The order of the low levels of two electrons on charges 1/2, 1, 1/2, 1/2 and 1/2 (centred square, R = 3 bohr)

Two electrons move in the continuum around fixed point charges: X(2), X(3), X(4) and X(5) go round a square, at a distance R from X(1) at its centre, where R = 3. In atomic units Ĥ = h₁ + h₂ + 1/r₁₂, with h = −∇²/2 − (1/2)/r_X(1) − 1/r_X(2) − (1/2)/r_X(3) − (1/2)/r_X(4) − (1/2)/r_X(5). Energies omit the Coulomb energy among the centres, 3·(1/4)/3 + (1/2)/3 + 2·(1/4)/4.243 + 2·(1/2)/4.243 + (1/4)/6 + (1/2)/6 ≈ 0.895. The point group is C2v, with X(1) at (0, 0, −0.50), X(2) at (0, 0, 2.50), X(3) at (0, 3.00, −0.50) and X(4) at (0, 0, −3.50) and the others placed by symmetry. Levels are numbered 1¹A₁, 2¹A₁, … in each sector. How much of their order can be proved?

Bounds are rounded outwards (lower ones down, upper ones up). Gaps come from the printed numbers.

The states of h below −0.21 are counted by the eigenvalues above 1 of its Birman–Schwinger kernel. Expanding that in 1425 Sturmians, with a bound on the rest, shows that eigenvalue number 29 is at most 0.989, so there are only 28: 12×a₁ + 7×b₂ + 6×b₁ + 3×a₂. Gaussian orbitals |i⟩ approximate those, and 4×a₁ + 3×b₂ + b₁ + a₂ more allow for correlation. Bounds on their residuals prove h ≥ Σ eᵢ|i⟩⟨i| − 0.21(1 − P), where P projects on all 37. These are the main ones used below, with their radius about the centre of charge, their mean inverse distance from each kind of centre (which shows where they sit) and their e:

orbital | √⟨r²⟩ | ⟨1/r_X(1)⟩ | ⟨1/r_X(2)⟩ | ⟨1/r_X(3)⟩ | ⟨1/r_X(4)⟩ | e
1a₁ | 2.56 | 0.46 | 0.84 | 0.27 | 0.21 | −1.0267
2a₁ | 2.83 | 0.54 | 0.49 | 0.31 | 0.35 | −0.8209
1b₂ | 3.39 | 0.35 | 0.27 | 0.42 | 0.24 | −0.6868
3a₁ | 3.94 | 0.34 | 0.27 | 0.27 | 0.56 | −0.5728
1b₁ | 3.6 | 0.34 | 0.30 | 0.25 | 0.22 | −0.5675
4a₁ | 4.3 | 0.39 | 0.25 | 0.34 | 0.22 | −0.5249
2b₂ | 4.5 | 0.26 | 0.30 | 0.25 | 0.21 | −0.4547

Without repulsion a configuration has its bare energy, the sum of its e. A state with an electron outside P is only known to lie above −1.0267 − 0.21 = −1.2367, a ceiling on every bound from these orbitals. Bazley's projection restores part of the repulsion: by Cauchy–Schwarz, 1/r₁₂ is at least the operator that is (Q r₁₂ Q)⁻¹ on a set Q of configurations and 0 elsewhere, so that replacement lowers every level. Here Q holds all 1369 products, and the true Ĥ in the same space gives upper bounds (46 s). Each gap is relative to the level's distance below the one-electron ion at −1.026.

level | leading configuration (uncertified) | its bare energy | lower | upper | gap
1¹A₁ | (1a₁)² 69% | −1.0267 − 1.0267 = −2.0534 | −1.665 | −1.654 | 1.8%
1³A₁ | 1a₁ 2a₁ 94% | −1.0267 − 0.8209 = −1.8476 | −1.595 | −1.589 | 1.1%
1³B₂ | 1a₁ 1b₂ 95% | −1.0267 − 0.6868 = −1.7135 | −1.469 | −1.464 | 1.1%
2¹A₁ | 1a₁ 2a₁ 39% | −1.0267 − 0.8209 = −1.8476 | −1.468 | −1.453 | 3.5%
1¹B₂ | 1a₁ 1b₂ 86% | −1.0267 − 0.6868 = −1.7135 | −1.443 | −1.437 | 1.5%
2³A₁ | 1a₁ 3a₁ 89% | −1.0267 − 0.5728 = −1.5995 | −1.383 | −1.375 | 2.3%
3¹A₁ | (2a₁)² 35% | −0.8209 − 0.8209 = −1.6418 | −1.366 | −1.356 | 3.0%
1³B₁ | 1a₁ 1b₁ 87% | −1.0267 − 0.5675 = −1.5942 | −1.351 | −1.345 | 1.9%
1¹B₁ | 1a₁ 1b₁ 72% | −1.0267 − 0.5675 = −1.5942 | −1.332 | −1.324 | 2.7%
3³A₁ | 1a₁ 4a₁ 88% | −1.0267 − 0.5249 = −1.5516 | −1.329 | −1.322 | 2.4%
4¹A₁ | 1a₁ 4a₁ 55% | −1.0267 − 0.5249 = −1.5516 | −1.305 | −1.293 | 4.5%
5¹A₁ | (2a₁)² 26% | −0.8209 − 0.8209 = −1.6418 | −1.300 | −1.284 | 6.2%
2³B₂ | 2a₁ 1b₂ 64% | −0.8209 − 0.6868 = −1.5077 | −1.278 | −1.273 | 2.0%
2¹B₂ | 1a₁ 2b₂ 53% | −1.0267 − 0.4547 = −1.4814 | −1.260 | −1.254 | 2.6%
3³B₂ | 1a₁ 2b₂ 49% | −1.0267 − 0.4547 = −1.4814 | −1.255 | −1.249 | 2.7%

The same calculation puts every other level at −1.241 or above, so exactly 8·1 + 7·3 = 29 states lie lower, counting each level's spin and spatial degeneracy. The proved order is 1¹A₁ < 1³A₁ < {1³B₂, 2¹A₁} < 1¹B₂ < 2³A₁ < 3¹A₁ < 1³B₁ < {1¹B₁, 3³A₁} < {4¹A₁, 5¹A₁} < 2³B₂ < {2¹B₂, 3³B₂}, with overlapping enclosures in braces.

Separate Temple–Lehmann bounds with correlated Gaussians, listed only where they beat Bazley's and at least halve the gap, narrow 1¹A₁ to [−1.6560476, −1.6559895], 1³A₁ to [−1.5904267, −1.5903871], 1³B₂ to [−1.4647088, −1.4646579] and 2³A₁ to [−1.3793, −1.3768].

Where one configuration makes up at least half of both a triplet and a singlet of the same symmetry, the best of these enclosures test Hund's rule. The means are those of the pure configuration in each spin:

configuration | levels | ⟨r₁₂⟩ | ⟨1/r₁₂⟩ | singlet − triplet | lower level
1a₁ 1b₂ | 1³B₂, 1¹B₂ | 4.27, 3.80 | 0.266, 0.328 | [0.0216579, 0.0277088] | triplet
1a₁ 1b₁ | 1³B₁, 1¹B₁ | 4.19, 3.77 | 0.277, 0.339 | [0.013, 0.027] | triplet
1a₁ 4a₁ | 3³A₁, 4¹A₁ | 4.67, 4.53 | 0.247, 0.296 | [0.017, 0.036] | triplet